Bounds on the lowest ²E₁ and ⁴E₁ levels of HeH₅⁴⁺ (pentagonal pyramid, R = 2 bohr)

Three electrons move in the continuum around fixed nuclei: He is the apex of a pentagonal pyramid with every edge R, and H(1), H(2), H(3), H(4) and H(5) go round its base, where R = 2. In atomic units Ĥ = h₁ + h₂ + h₃ + 1/r₁₂ + 1/r₁₃ + 1/r₂₃, with h = −∇²/2 − 2/r_He − 1/r_H(1) − 1/r_H(2) − 1/r_H(3) − 1/r_H(4) − 1/r_H(5). Energies omit the nuclear repulsion, 5·1/2 + 5·2/2 + 5·1/3.236 ≈ 9.045. The point group is C5v, with He at (0, 0, 0.75) and H(1) at (1.70, 0, −0.30) and the others placed by symmetry. In each of the sectors ²E₁ (transforming like x) and ⁴E₁, the levels are E₀ ≤ E₁ ≤ …, with each multiplet counted once. Enclose E₀.

Bounds are rounded outwards (lower ones and ρ down, upper ones up). Percentage gaps come from the printed numbers.

The simplest bound unites the centres. With the hydrogen-like g_A = −∇²/2 − 7/r_A, h = (2/7)g_He + (1/7)g_H(1) + (1/7)g_H(2) + (1/7)g_H(3) + (1/7)g_H(4) + (1/7)g_H(5), so dropping the repulsion and filling each g's shells gives at least −55.125 for doublets (1s² 2s) and −36.75 for quartets (1s 2s 2p). The states of h below −1.18 are counted by the eigenvalues above 1 of its Birman–Schwinger kernel. Expanding that in 1710 Sturmians, with a bound on the rest, shows that eigenvalue number 27 is at most 0.983, so there are only 26: 8×a₁ + 5×e₁ + 4×e₂. Gaussian orbitals |i⟩ approximate those, and 3×a₁ + 2×e₁ + 2×e₂ more allow for correlation. Bounds on their residuals prove h ≥ Σ eᵢ|i⟩⟨i| − 1.18(1 − P), where P projects on all 37. These are the main ones used below, with their radius about the centre of charge, their mean inverse distance from each kind of centre (which shows where they sit) and their e:

orbital | √⟨r²⟩ | ⟨1/r_He⟩ | ⟨1/r_H(1)⟩ | e
1a₁ | 1.07 | 1.91 | 0.52 | −4.557
2a₁ | 1.66 | 0.88 | 0.59 | −3.216
1e₁ | 1.76 | 0.62 | 0.60 | −3.141
1e₂ | 2.12 | 0.49 | 0.60 | −2.427
3a₁ | 2.1 | 0.65 | 0.46 | −2.403
2e₁ | 2.2 | 0.60 | 0.45 | −2.079
3e₁ | 3.1 | 0.43 | 0.38 | −1.722

Without repulsion a configuration has its bare energy, the sum of its e. Bazley's projection restores part of the repulsion: by Cauchy–Schwarz, 1/r₁₂ is at least the operator that is (Q r₁₂ Q)⁻¹ on a set Q of orbital pairs and 0 elsewhere. One use of it is to split Ĥ into pairs, as half the sum of hᵢ + hⱼ + 2/rᵢⱼ. Each term is then above −6.739 (³A₁) as a triplet and −7.336 (¹A₁) as a singlet. That gives (3/4)(−6.739 − 7.336) ≥ −10.557 for doublets, which have on average 3/2 pairs of each kind, and (3/2)(−6.739) ≥ −10.109 for quartets, whose three pairs are all triplets. With the three projected repulsions kept together, a state with an electron outside P is only known to lie above the other two electrons' bound plus that electron's −1.18. That is a ceiling on the bounds, at −8.132 − 1.18 = −9.312 for doublets and −7.240 − 1.18 = −8.420 for quartets. With all pairs in Q, the sectors with the lowest bounds are:

sector | lowest configuration | bare | configurations | E₀ ≥
²A₁ | (1a₁)² 2a₁ | −4.557 − 4.557 − 3.216 = −12.330 | 1921 | −10.234
²E₁ | (1a₁)² 1e₁ | −4.557 − 4.557 − 3.141 = −12.255 | 3378 | −10.234
²E₂ | (1a₁)² 1e₂ | −4.557 − 4.557 − 2.427 = −11.541 | 3357 | −9.659
²A₂ | 1a₁ (1e₁)² | −4.557 − 3.141 − 3.141 = −10.839 | 1481 | ceiling
⁴E₁ | 1a₁ 2a₁ 1e₁ | −4.557 − 3.216 − 3.141 = −10.914 | 1557 | −9.453
⁴A₂ | 1a₁ (1e₁)² | −4.557 − 3.141 − 3.141 = −10.839 | 770 | −9.360
⁴E₂ | 1a₁ 2a₁ 1e₂ | −4.557 − 3.216 − 2.427 = −10.200 | 1547 | −8.830
⁴A₁ | 1a₁ 2a₁ 3a₁ | −4.557 − 3.216 − 2.403 = −10.176 | 792 | −8.744

The next bare energies in ²E₁ are (1a₁)² 2e₁ at −11.193, 1a₁ 2a₁ 1e₁ at −10.914 and (1a₁)² 3e₁ at −10.836. The next bare energies in ⁴E₁ are 1a₁ 1e₁ 1e₂ at −10.125, 1a₁ 1e₁ 3a₁ at −10.101 and 1a₁ 2a₁ 2e₁ at −9.852. With Q limited to pairs of the lowest orbitals (36 s in all), the ceiling and the first two levels' bounds are:

orbitals | ²E₁ ceiling | E₀ ≥ | E₁ ≥ | ⁴E₁ ceiling | E₀ ≥ | E₁ ≥
2 | −9.393 | −11.355 | −10.421 | −8.879 | −10.421 | −10.127
4 | −9.386 | −10.355 | −10.286 | −8.459 | −9.639 | −9.615
6 | −9.386 | −10.344 | −10.286 | −8.459 | −9.612 | −9.529
9 | −9.369 | −10.318 | −9.912 | −8.452 | −9.511 | −9.190
13 | −9.357 | −10.293 | −9.598 | −8.437 | −9.485 | −8.811
20 | −9.353 | −10.288 | −9.414 | −8.435 | −9.482 | −8.759
26 | −9.350 | −10.282 | −9.360 | −8.432 | −9.476 | −8.750
31 | −9.337 | −10.263 | −9.347 | −8.429 | −9.468 | −8.739
37 | −9.312 | −10.234 | −9.321 | −8.420 | −9.453 | −8.726

For a normalized ψ of K symmetrized correlated Gaussians, λ = ⟨Ĥ⟩ is an upper bound and r = (Ĥ − λ)ψ is the residual. If λ < ρ ≤ E₁, then (Ĥ − E₀)(Ĥ − ρ) ≥ 0, which gives Temple's E₀ ≥ λ − ‖r‖²/(ρ − λ). Even with half its kinetic energy, h is certified to stay above −7.6. So with T the electrons' kinetic energy and any s > 0, Ĥ + c ≥ (T + s)/2 for c = 22.8 + s/2. Dividing the product by Ĥ + c discounts the residual's short wavelengths, and gives the weighted bound E₀ ≥ λ − μ(ρ + c)/(ρ − λ) for a certified μ ≥ 2⟨r|(T + s)⁻¹|r⟩. Both norms are rounded up far enough to cover the rounding of λ.

²E₁ has ρ = −9.321, s = 5 and c = 25.3:

K | λ | ‖r‖² | μ | Temple's bound | weighted bound | seconds
1 | −9.730 | 7.16 | 0.519 | −27.3 | −30.007 | 0.1
2 | −9.979 | 6.63 | 0.232 | −20.1 | −15.613 | 0.3
4 | −10.077 | 4.85 | 0.111 | −16.50 | −12.424 | 0.7
8 | −10.122 | 4.00 | 0.0619 | −15.12 | −11.357 | 1.9
16 | −10.148 | 2.56 | 0.0244 | −13.25 | −10.620 | 6.8
32 | −10.159 | 1.71 | 0.00949 | −12.20 | −10.340 | 25
64 | −10.1638 | 0.993 | 0.00276 | −11.35 | −10.2162 | 100

In the last row ρ − λ = 0.8428, so the weighted bound subtracts 0.00276·15.979/0.8428 ≤ 0.0524.

⁴E₁ has ρ = −8.726, s = 5 and c = 25.3:

K | λ | ‖r‖² | μ | Temple's bound | weighted bound | seconds
1 | −8.989 | 6.65 | 0.501 | −34.3 | −40.562 | 0.1
2 | −9.247 | 6.29 | 0.216 | −21.4 | −16.119 | 0.3
4 | −9.351 | 4.40 | 0.0888 | −16.40 | −11.706 | 0.7
8 | −9.396 | 3.04 | 0.0456 | −13.94 | −10.525 | 2.0
16 | −9.419 | 2.32 | 0.0192 | −12.77 | −9.879 | 6.7
32 | −9.428 | 1.42 | 0.00660 | −11.46 | −9.584 | 23
64 | −9.4310 | 0.732 | 0.00178 | −10.47 | −9.4729 | 96

In the last row ρ − λ = 0.7050, so the weighted bound subtracts 0.00178·16.574/0.7050 ≤ 0.0419.

Here are the lower bounds together. In brackets is each one's gap to the best upper bound, relative to the ionization energy (the ion's ground energy, from a separate trial function, less this level's upper bound: −8.075 + 10.163 = 2.088 for ²E₁) and the mean electron repulsion (1.396 for ⁴E₁).

method | ²E₁ | ⁴E₁
united centres | −55.125 (2153%) | −36.75 (1957%)
bare | −12.255 (100%) | −10.914 (106%)
pairs | −10.557 (19%) | −10.109 (49%)
Bazley, 37 orbitals | −10.234 (3.4%) | −9.453 (1.6%)
Temple | −11.35 (57%) | −10.47 (74%)
weighted | −10.2162 (2.5%) | −9.4729 (3.0%)
E₀ ∈ | [−10.2162, −10.1638] | [−9.453, −9.4310]

⁴E₁ − ²E₁ is in [0.7108, 0.7852], and the first row whose bound on ⁴E₁ proves that order is "pairs". Adding at least 9.045 for the centres puts ²E₁ above −1.172, at least 2.175 above separated ground-state He + H + H⁺ + H⁺ + H⁺ + H⁺ (at most −(2 − 5/16)² − 1/2 ≤ −3.347, by a screened 1s² trial function). Adding at least 9.045 for the centres puts ⁴E₁ above −0.408, at least 2.592 above separated ground-state He⁺ + H + H + H⁺ + H⁺ + H⁺ (−2 − 1/2 − 1/2 = −3). With only ²A₁ ≥ −10.234 from Bazley's projection, this does not prove ²E₁ to be the lowest doublet. The lowest quartet is ⁴E₁, as the same methods give ⁴A₂ ≥ −9.360, ⁴E₂ ≥ −8.830 and ⁴A₁ ≥ −8.744. The last trial functions have these means, which are not bounds (Σ runs over the electrons or their pairs, and equivalent centres are averaged):

state | kinetic energy | r₁₂ | Σ1/rᵢⱼ | Σ1/r_He | Σ1/r_H(1)
²E₁ | 3.623 | 2.09 | 1.835 | 3.641 | 1.668
⁴E₁ | 4.069 | 2.46 | 1.396 | 3.213 | 1.694